A wire network of nine cells at flux 1/10 per square

1 2 · ·
3 4 · ·
3 5 6 7
8 9 · ·

Equal digits mark the unit squares of one cell, and thin wires follow the cells' outlines. With f = 1/10 flux quanta per square, bound the lowest eigenvalue λ of (−i d/ds − a)², where a is the vector potential along a wire and junctions are Kirchhoff. In a superconductor, λ sets the Little–Parks shift of Tc.

Bounds are rounded outwards (lower ones down, upper ones up). Percentages come from the printed bounds.

From the picture's lower left corner, the junctions are at A(1, 4), B(0, 3), C(1, 3), D(2, 3), E(1, 2), F(2, 2), G(3, 2), H(0, 1), I(1, 1), J(2, 1), K(3, 1), L(1, 0). A ring of length P whose flux is δ from an integer costs at least (2πδ/P)². Share out each wire's kinetic energy among rings:

cells enclosed | wires | P | flux | level | share | share×level ≥
7 | GK GK′ | 4 | 1/10 | π²/400 | 2/5 | 0.0098
1, 2 | AB AD BC CD | 6 | 1/5 | π²/225 | 1/10 | 0.0043
1, 3, 8 | AB AC BH CE EI HL IL | 10 | 2/5 | 4π²/625 | 1/10 | 0.0063
1, 2, 3, 5 | AB AD BH CD CE EF FJ HI IJ | 12 | 1/2 | π²/144 | 1/10 | 0.0068
1, 3, 5, 8 | AB AC BH CE EF FJ HL IJ IL | 12 | 1/2 | π²/144 | 3/10 | 0.0205
3, 4, 5, 6 | BC BH CD DF FG GK HI IJ JK | 10 | 1/2 | π²/100 | 2/5 | 0.0394
5, 6, 7, 9 | EF EI FG GK′ IL JK JL | 10 | 2/5 | 4π²/625 | 1/10 | 0.0063
1, 2, 4, 5, 9 | AB AD BC CE DF EI FJ IL JL | 12 | 1/2 | π²/144 | 1/5 | 0.0137
2, 3, 4, 5, 9 | AC AD BC BH DF FJ HI IL JL | 12 | 3/5 | π²/225 | 1/10 | 0.0043
2, 4, 5, 6, 7 | AC AD CE DF EI FG GK′ IJ JK | 12 | 1/2 | π²/144 | 1/5 | 0.0137
2, 4, 5, 8, 9 | AC AD CE DF EI FJ HI HL JL | 12 | 1/2 | π²/144 | 1/10 | 0.0068
5, 6, 7, 8, 9 | EF EI FG GK′ HI HL JK JL | 12 | 1/2 | π²/144 | 3/10 | 0.0205

No wire's shares may exceed 1 in all, and each wire collects share×level from every ring through it. The phase θ is for later.

wire | cells beside it | ℓ | θ = 2πf∫x dy | share used | cost per probability
AB | 1 | 2 | 0 | 4/5 | 0.0043 + 0.0063 + 0.0068 + 0.0205 + 0.0137 = 0.0516
AC | 1, 2 | 1 | −π/5 | 4/5 | 0.0063 + 0.0205 + 0.0043 + 0.0137 + 0.0068 = 0.0516
AD | 2 | 2 | −2π/5 | 4/5 | 0.0043 + 0.0068 + 0.0137 + 0.0043 + 0.0137 + 0.0068 = 0.0496
BC | 1, 3 | 1 | 0 | 4/5 | 0.0043 + 0.0394 + 0.0137 + 0.0043 = 0.0617
BH | 3 | 2 | 0 | 1 | 0.0063 + 0.0068 + 0.0205 + 0.0394 + 0.0043 = 0.0773
CD | 2, 4 | 1 | 0 | 3/5 | 0.0043 + 0.0068 + 0.0394 = 0.0505
CE | 3, 4 | 1 | −π/5 | 1 | 0.0063 + 0.0068 + 0.0205 + 0.0137 + 0.0137 + 0.0068 = 0.0678
DF | 4 | 1 | −2π/5 | 1 | 0.0394 + 0.0137 + 0.0043 + 0.0137 + 0.0068 = 0.0779
EF | 4, 5 | 1 | 0 | 4/5 | 0.0068 + 0.0205 + 0.0063 + 0.0205 = 0.0541
EI | 3, 5 | 1 | −π/5 | 1 | 0.0063 + 0.0063 + 0.0137 + 0.0137 + 0.0068 + 0.0205 = 0.0673
FG | 6 | 1 | 0 | 1 | 0.0394 + 0.0063 + 0.0137 + 0.0205 = 0.0799
FJ | 5, 6 | 1 | −2π/5 | 4/5 | 0.0068 + 0.0205 + 0.0137 + 0.0043 + 0.0068 = 0.0521
GK | 6, 7 | 1 | −3π/5 | 4/5 | 0.0098 + 0.0394 = 0.0492
GK′ | 7 | 3 | −4π/5 | 1 | 0.0098 + 0.0063 + 0.0137 + 0.0205 = 0.0503
HI | 3, 8 | 1 | 0 | 1 | 0.0068 + 0.0394 + 0.0043 + 0.0068 + 0.0205 = 0.0778
HL | 8 | 2 | 0 | 4/5 | 0.0063 + 0.0205 + 0.0068 + 0.0205 = 0.0541
IJ | 5, 9 | 1 | 0 | 1 | 0.0068 + 0.0205 + 0.0394 + 0.0137 = 0.0804
IL | 8, 9 | 1 | −π/5 | 4/5 | 0.0063 + 0.0205 + 0.0063 + 0.0137 + 0.0043 = 0.0511
JK | 6 | 1 | 0 | 1 | 0.0394 + 0.0063 + 0.0137 + 0.0205 = 0.0799
JL | 9 | 2 | −2π/5 | 4/5 | 0.0063 + 0.0137 + 0.0043 + 0.0068 + 0.0205 = 0.0516

The cheapest wire bounds the whole, so λ ≥ 0.0492, set by GK. From above, London's trial state has constant modulus. If its phase winds (0, 0, 0, 0, 0, 0, 0, 0, 0) times around the cells, its loop currents 2πj obey Kirchhoff's equations, with lengths as resistances and winding − flux as the source:

4j₁ − j₂ − j₃ = −1/10
−j₁ + 4j₂ − j₄ = −1/10
−j₁ + 6j₃ − j₄ − j₅ − j₈ = −1/5
−j₂ − j₃ + 4j₄ − j₅ = −1/10
−j₃ − j₄ + 4j₅ − j₆ − j₉ = −1/10
−j₅ + 4j₆ − j₇ = −1/10
−j₆ + 4j₇ = −1/10
−j₃ + 4j₈ − j₉ = −1/10
−j₅ − j₈ + 4j₉ = −1/10

Thus j ≈ (−0.06178, −0.06209, −0.08504, −0.08659, −0.09922, −0.05979, −0.03995, −0.06262, −0.06546), and Σj×(right side) ≈ 0.07076. Times 4π², over the total length 27, this gives λ ≤ 0.1035. The windings (0, 0, 1, 0, 0, 0, 0, 0, 0) give the next-lowest value, 0.1734.

Solving on each wire gives an exact count. The levels below k² number Σ⌊kℓ/π⌋ plus the negative pivots of the Hermitian matrix with diagonal Σ cot kℓ and off-diagonals −Σexp(iθ)/sin kℓ.

Here every kℓ is below π, so only the pivots count.

k | pivots, A to L | count
0.3084 | 5.96, 5.46, 7.65, 4.69, 7.26, 7.72, 5.62, 4.75, 8.10, 7.21, 1.13, 0.0052 | 0
0.3085 | 5.96, 5.46, 7.64, 4.69, 7.25, 7.71, 5.62, 4.75, 8.10, 7.21, 1.12, −0.00082 | 1

The count gives 0.095110 ≤ λ ≤ 0.095173. The rings reach 52% of that upper bound, and London's exceeds it by 8.7%.

The three methods at this and other fields:

flux f | rings' bound, best shares | λ | London's bound | windings
1/20 | 0.0151 | 0.0255 to 0.0256 | 0.0259 | (0, 0, 0, 0, 0, 0, 0, 0, 0)
1/10 | 0.0505 | 0.095110 to 0.095173 | 0.104 | (0, 0, 0, 0, 0, 0, 0, 0, 0)
1/5 | 0.102 | 0.214 to 0.215 | 0.236 | (0, 0, 1, 0, 0, 0, 0, 0, 0)
3/10 | 0.124 | 0.321 to 0.322 | 0.417 | (0, 0, 1, 0, 1, 0, 0, 0, 0)
2/5 | 0.0870 | 0.364 to 0.365 | 0.518 | (0, 1, 1, 0, 0, 1, 0, 0, 1)
1/2 | 0.154 | 0.372 to 0.373 | 0.519 | (0, 1, 1, 0, 1, 0, 1, 1, 0)